How a potential on C3 polarizes the rest of 1,4-dihydropyrrolo[3,2-b]pyrrole

1,4-Dihydropyrrolo[3,2-b]pyrrole, C₆H₆N₂, has the SMILES c1cc2[nH]ccc2[nH]1, whose order numbers its heavy atoms. It is held planar, with these (y, z) in Å and their images under (y, z) → (−y, −z): C1 (−0.04, −2.13), C2 (1.12, −1.38), C3 (0.70, −0.02), N4 (1.14, 1.29). Hydrogens lie on the outer bisectors, with C–H = 1.09 Å and N–H = 1.01 Å. Ĥ is the Coulomb Hamiltonian of 10 π electrons (46 more are frozen) in 8 orbitals: π₁² π₂² π₃² π₄² π₅² of Hartree–Fock (RHF) in cc-pVDZ, and the 3 virtual π combinations closest to the STO-3G space. Its rounded integrals define a finite-basis problem, not the continuum one. Energies are in Eh, with totals counted from E(RHF) = −339.580 Eh. The Fock levels are π₁ −0.586 (20% each on N4 and N8), π₂ −0.509 (34% each on N4 and N8), π₃ −0.366 (26% each on C2 and C6), π₄ −0.299 (24% each on N4 and N8), π₅ −0.250 (25% each on C1 and C5), π₆ 0.263 (26% each on C1 and C5), π₇ 0.365 (20% each on C2 and C6) and π₈ 0.408 (33% each on C3 and C7). Percentages are uncertified weights of orbitals on atoms and, below, of vectors in excitations i → a of the RHF determinant (only the largest are listed).

ψ is the lowest of 600 ¹Ag states (in C₂h), with energy E₀. Let O_b be the number of π electrons on atom b, in Löwdin-orthogonalized projections of the valence STO-3G functions. Adding −εO_a to Ĥ, where a is C3, changes ⟨O_b⟩ by εR_b to first order. Bound R_b, first when b is C1. Bounds are rounded outwards. Widths are taken from the printed bounds; other table entries, intermediate steps and diagnostics use unrounded values.

As an exception, the self-response's ratio to the uncoupled one comes from the printed numbers. Its range is rounded outwards.

R_b = 2⟨f|K⁻¹|g⟩, where K = Ĥ − E₀, and f and g are the parts of O_aψ and O_bψ orthogonal to ψ. An untimed diagonalization, then verified, supplies ψ and the gap in K ⪰ Δ for each symmetry in which f has a part:
symmetry | states | lowest state | Δ | f consists of | ‖f‖ | ‖g‖ | ⟨f, g⟩
¹Ag | 599 | 34% π₅ → π₇ | 0.323 | 41% π₃ → π₈ and 14% π₁ → π₇ | 0.338 | 0.4202 | −0.0101
¹Bu | 576 | 57% π₄ → π₆ | 0.301 | 31% π₅ → π₈ and 30% π₁ → π₈ | 0.5314 | 0.436 | 0.0122

For any x and y, with residuals r = f − Kx and s = g − Ky, J = ⟨f, y⟩ + ⟨x, s⟩ is off by ⟨r|K⁻¹|s⟩. As ‖2K⁻¹ − 1/Δ‖ ≤ 1/Δ, R_b lies in 2J + (⟨r, s⟩ ± ‖r‖‖s‖)/Δ, summed over symmetries (Barnsley–Robinson). With x = y = 0 this is (−0.01010 ± 0.3380×0.4202)/0.323 + (0.01221 ± 0.5314×0.4360)/0.301 ≈ [−1.21, 1.22]. Taking x = f/ω, with f's mean excitation energy ω = 0.558 and 0.550, and y likewise, gives 0.0250 + (−0.0002454 ± 0.06418×0.08425)/0.323 + (0.005748 ± 0.1448×0.1177)/0.301 ≈ [−0.04, 0.12]. Later rows make J stationary in larger spaces: the span of O_cψ over all atoms c, or excitations of the determinant. Widths are relative to the uncertified R_b = 0.0521.
x and y | dimension | ms | 2J | centre shift | ± | R_b | relative width | R_a
x = y = 0 | 0 | 4 | 0 | 0.009 | 1.209 | [−1.21, 1.22] | 4660% | [0.00, 2.59]
x ∝ f, y ∝ g | 2 | 4 | 0.025 | 0.018 | 0.073 | [−0.04, 0.12] | 307% | [1.43, 1.61]
span of all O_cψ | 7 | 5 | 0.027 | 0.022 | 0.066 | [−0.02, 0.12] | 269% | [1.44, 1.61]
singles | 15 | 10 | 0.074 | −0.039 | 0.489 | [−0.46, 0.53] | 1900% | [1.25, 2.25]
up to doubles | 135 | 7 | 0.059 | −0.012 | 0.369 | [−0.33, 0.42] | 1440% | [1.34, 2.10]
up to triples | 465 | 9 | 0.054 | −0.0058 | 0.0328 | [0.015, 0.082] | 129% | [1.515, 1.582]
up to quadruples | 900 | 17 | 0.0525 | −0.0012 | 0.0098 | [0.041, 0.062] | 40% | [1.523, 1.545]
up to quintuples | 1125 | 22 | 0.05212 | −0.000041 | 0.000326 | [0.05175, 0.05241] | 1.3% | [1.52628, 1.52689]

2J is no bound off the diagonal: it is too high in the row 'singles' and too low in 'x ∝ f, y ∝ g'. The 7 vectors made from the correlated ψ give an interval 5.4 times narrower than the 135 excitations of the determinant.

For all atoms, beside the uncertified sum over uncoupled RHF orbitals:
b | bonds from C3 | ⟨f, g⟩ | uncoupled | x ∝ f, y ∝ g | span of all O_cψ | up to quintuples | first of all the trial spaces to fix the sign
C3 | 0 | 0.3966 | 1.333 | [1.43, 1.61] | [1.44, 1.61] | [1.52628, 1.52689] | x ∝ f, y ∝ g
C2 | 1 | −0.1172 | −0.274 | [−0.50, −0.37] | [−0.50, −0.38] | [−0.44379, −0.44318] | x ∝ f, y ∝ g
N4 | 1 | −0.0944 | −0.170 | [−0.41, −0.26] | [−0.40, −0.26] | [−0.33561, −0.33465] | x ∝ f, y ∝ g
C7 | 1 | −0.1681 | −0.583 | [−0.76, −0.59] | [−0.76, −0.59] | [−0.68372, −0.68311] | x ∝ f, y ∝ g
C1 | 2 | 0.0021 | −0.012 | [−0.04, 0.12] | [−0.02, 0.12] | [0.05175, 0.05241] | up to triples
C5 | 2 | −0.0223 | −0.223 | [−0.26, −0.11] | [−0.27, −0.12] | [−0.19947, −0.19881] | x ∝ f, y ∝ g
C6 | 2 | 0.0079 | 0.003 | [0.02, 0.15] | [0.03, 0.15] | [0.09529, 0.09590] | x ∝ f, y ∝ g
N8 | 2 | −0.0046 | −0.074 | [−0.09, 0.06] | [−0.09, 0.05] | [−0.01357, −0.01260] | up to quadruples

Alternation of the sign with the number of bonds provably fails at C5 and N8. The uncoupled estimate has the wrong sign at C1. By the best bounds on R_a, the self-response is 1.14 to 1.15 times the uncoupled one.